Glauber dynamics of a lattice gas on the square lattice with diagonals

Every site of the square lattice with diagonals (each site has 4 axial bonds and 4 diagonal bonds) has a particle (●) or none (○). A configuration's weight has a factor 1/4 per axial bond with both ends occupied, 1/3 per diagonal bond with both ends occupied and 1/8 per particle. At rate 1 each site is redrawn given the rest. Bound the generator's least nonzero decay rate Δ, for all large periodic systems whose sides are multiples of 6 cells.

All bounds and ranges are rounded outwards (lower limits down, upper ones up). The percentage width comes from the printed bounds.

Dobrushin's bound. A one-site difference between two coupled copies heals at rate 1. It spreads to a neighbour no faster than its influence, the total variation by which it changes that neighbour's law. So Δ ≥ 1 − Σ influence. Throughout, outside neighbours are treated as independent, even if shared or adjacent, which only adds cases. A site's law, as one neighbour (the partner) changes, with one row for each value of its odds:
other neighbours | odds ●:○ without the partner | P(●) if the partner is ●, ○ | influence (decimals rounded up)
axial bond (largest only):
axial ●●○, diagonal ○○○○ | 1:128 | 1/513, 1/129 | 128/22059
axial ●○○, diagonal ●●○○ | 1:288 | 1/1153, 1/289 | 0.0026
axial ●○○, diagonal ●○○○ | 1:96 | 1/385, 1/97 | 288/37345
axial ●○○, diagonal ○○○○ | 1:32 | 1/129, 1/33 | 32/1419
axial ○○○, diagonal ●●●○ | 1:216 | 1/865, 1/217 | 0.0035
axial ○○○, diagonal ●●○○ | 1:72 | 1/289, 1/73 | 216/21097
axial ○○○, diagonal ●○○○ | 1:24 | 1/97, 1/25 | 72/2425
axial ○○○, diagonal ○○○○ | 1:8 | 1/33, 1/9 | 8/99
diagonal bond (largest only):
axial ●●○○, diagonal ○○○ | 1:128 | 1/385, 1/129 | 256/49665
axial ●○○○, diagonal ●●○ | 1:288 | 1/865, 1/289 | 0.0024
axial ●○○○, diagonal ●○○ | 1:96 | 1/289, 1/97 | 192/28033
axial ●○○○, diagonal ○○○ | 1:32 | 1/97, 1/33 | 64/3201
axial ○○○○, diagonal ●●● | 1:216 | 1/649, 1/217 | 0.0031
axial ○○○○, diagonal ●●○ | 1:72 | 1/217, 1/73 | 144/15841
axial ○○○○, diagonal ●○○ | 1:24 | 1/73, 1/25 | 48/1825
axial ○○○○, diagonal ○○○ | 1:8 | 1/25, 1/9 | 16/225
Here 1 − (4·8/99 + 4·16/225) gives Δ ≥ 0.392.

Pairs. Minus the generator is a sum H of projectors hₓ = 1 − (conditional average over site x), which commute unless adjacent, so H² ≥ H + Σ{h,h′} over bonds. Also {h,h′} ≥ −c(h + h′), with c the two sites' maximal correlation given the rest. The largest distinct values:
bond | their odds without each other | joint weights | c²
axial | 1:8, 1:8 | [[1,32], [32,256]] | 768²/(33·288·33·288) = 64/9801
diagonal | 1:8, 1:8 | [[1,24], [24,192]] | 384²/(25·216·25·216) = 256/50625
So the largest c on each bond equals the largest influence, and this gains nothing on Dobrushin.

Clusters. A semidefinite program shares the products in H² among the bonds and the connected sets of k sites, so that each set's Σb{h,h′} + Σah is ≥ 0 for every boundary. Then Δ ≥ 1 − Σa, summed over the sets that contain a site.
k | shapes | boundary cases | Δ ≥ (each a constant) | Δ ≥ (each a depends on the neighbours) | unknowns in the latter | seconds
2 | 2 | 420 | 0.392 | 0.481 | 80 | 0.3
3 | 4 | 15160 | 0.669 | 0.699 | 512 | 58
Without the positive products of non-neighbours, k = 3 gives 0.699.

Upper bound. Δ ≤ ⟨H²⟩/⟨H⟩ for any test function. Take Σεₓuₓ, with u = 1, 0 on ●, ○ and ε having phases in multiples of π/3 whose differences have mean cosine 0 on axial bonds and −1 on diagonal bonds (averaging over the pattern's symmetric images gives every such bond that mean). With dₓ = hₓuₓ, the ratio is 1 + 2Σ_bonds Re(ε*ε′)⟨dd′⟩/Σ_sites |ε|²⟨d²⟩. Each average lies between its extremes over all boundary conditions of a surrounding patch:
patch | ⟨d²⟩ | ⟨dd′⟩ axial | ⟨dd′⟩ diagonal | Δ ≤
14 sites (0.1 s) | 0.0598 to 0.0936 | 0.00367 to 0.00695 | 0.00304 to 0.00612 | 0.871
20 sites (1 s) | 0.0599 to 0.0773 | 0.00368 to 0.00607 | 0.00304 to 0.0053 | 0.843
Per cell, the last is 1 + (−4·0.00304)/(0.0773). So 0.699 ≤ Δ ≤ 0.843, a width of 17% of the upper bound.